Band bottom of a hexagonal array of quantum dots with plane group p31m

A particle in the infinite continuum has H = −∇²/(4π²) + V. The cell is spanned by two unit vectors 120° apart. With centres in fractional coordinates, V = −2.5 in discs of radius 0.2 centred at (0, 0.55), (0.45, 0.45) and (0.55, 0); and V = 0 elsewhere. Bound its least energy E₀.

Bounds are rounded outwards (lower ones down, upper ones up), and each term in a sum's upper bound is rounded up. Percentage widths come from the printed numbers.

The discs fill f = 3×π×0.2²/(√3/2) ≈ 0.4353 of the cell. So ⟨V⟩ ≈ −1.0883, its variance is σ² ≈ 1.5363, and −2.5 ≤ E₀ ≤ −1.088. Wave vectors are listed in the reciprocal basis, so exp(2πi G·r) is periodic for integers G = (h, j), and |G|² = (4/3)[h² + hj + j²]. The ground state is periodic, and every wave but the constant has kinetic energy t = |G|² ≥ 4/3. Temple's bound fails, since 4/3 − 2.5 doesn't exceed ⟨V⟩. Capping all those t at 4/3 lowers H to 4/3 + V minus 4/3 times the projector on the constant. So E is a lower bound if 4/3 + V − E is positive, with harmonic mean at least 4/3. At E = −1.922 that mean is 1/(0.4353/(4/3 − 0.578) + 0.5647/(4/3 + 1.922)) ≈ 1.3337.

The Fourier coefficients are V(G) = V f F S, where F = 2J₁(x)/x at x = 2π|G| × radius, and S is the mean of exp(−2πi G·r) over the centres. Let w sum |V(G)|² over a set of equivalent G, so that by Parseval the w total σ². Off the constant, H ≥ t − 2.5, so by the Schur complement any E below −7/6 with Σ w/(t − 2.5 − E) ≤ ⟨V⟩ − E is a lower bound. Try E = −1.839, with F and w calculated from unrounded values:

G | count | t | x | F | S | w | w/(t − 0.661) ≤
(1, 0) | 6 | 4/3 | 1.45 | 0.759 | −0.301 | 0.3701 | 0.5505
(1, 1) | 6 | 4 | 2.51 | 0.393 | −0.364 + 0.402i | 0.3229 | 0.0968
(2, 0) | 6 | 16/3 | 2.90 | 0.258 | 0.873 | 0.3609 | 0.0773
(2, 1) | 12 | 28/3 | 3.84 | −0.002 | −0.243 − 0.363i | 6.49×10⁻⁶ | 0.0001
(3, 0) | 6 | 12 | 4.35 | −0.087 | −0.059 | 0.000183 | 0.0001
(2, 2) | 6 | 16 | 5.03 | −0.131 | 0.642 − 0.075i | 0.0514 | 0.0034
(3, 1) | 12 | 52/3 | 5.23 | −0.132 | −0.410 + 0.690i | 0.1586 | 0.0096
(4, 0) | 6 | 64/3 | 5.80 | −0.107 | 0.539 | 0.0237 | 0.0012

The remaining 0.249, or 16% of σ², has t ≥ 76/3 and adds at most 0.0101. The total, 0.7491, is under ⟨V⟩ − E ≥ 0.7507, so E₀ ≥ −1.839, which beats −1.922.

In real space, cut out a disc of radius 0.253 around each dot, with a free (Neumann) wall, which can only lower the energy. These don't overlap, and H ≥ 0 between them. At E = −1.704 the radial solution J₀(qr) has q ≈ 5.6058, no node, and u′/u ≈ −3.768 at r = 0.2. The outer solution, with decay rate 8.2019 and no slope at the wall, has the lower value −3.773 there. Joined, they make a positive u with Hu ≥ Eu, so E₀ ≥ −1.704, which is better than −1.839.

Now keep all waves below t = Λ, and write [g] for a function's matrix in them. Schur's bound subtracts ([V²] − [V]²)/(Λ − 2.5 − E) from [V]. Capping the kinetic energy at Λ replaces [V] by [1/(Λ + V − E)]⁻¹ − Λ + E, since a positive g is at least [1/g]⁻¹. Either way, E is a lower bound if t plus that matrix has no eigenvalue below E.

waves | Λ | Ritz (upper) | Schur | capped | width/(⟨V⟩ − E₀) | time
1 | 4/3 | −1.08 | −2.37 | −1.93 | 229% | 3 ms
7 | 4 | −1.26 | −1.72 | −1.59 | 89% | 4 ms
19 | 28/3 | −1.443 | −1.498 | −1.492 | 13% | 5 ms
73 | 28 | −1.4566 | −1.4653 | −1.4650 | 2.3% | 18 ms
199 | 76 | −1.4584 | −1.4606 | −1.4606 | 0.59% | 0.1 s
595 | 676/3 | −1.45907 | −1.45946 | −1.45946 | 0.11% | 2.4 s

So −1.45946 ≤ E₀ ≤ −1.45907. From 73 waves on, the width falls about as Λ^−1.5. The Ritz state has kinetic energy 0.29, and 70% of its weight in the discs, which fill 44%.

Second-order perturbation theory has Σw/t ≈ 0.2776 + 0.0807 + 0.0677 + 7×10⁻⁷ + 2×10⁻⁵ + 0.0032 + 0.0092 + 0.0011, plus at most 0.0099. Its energy, in [−1.538, −1.527], is provably too low.

At other strengths:

V scaled by | ⟨V⟩ | capped, one wave | E₀ from 199 waves
−1 | 1.088 | 0.425 | [0.6763, 0.6777]
0.25 | −0.272 | −0.345 | [−0.2990, −0.2987]
1 | −1.088 | −1.922 | [−1.4606, −1.4584]
4 | −4.353 | −9.292 | [−7.852, −7.835]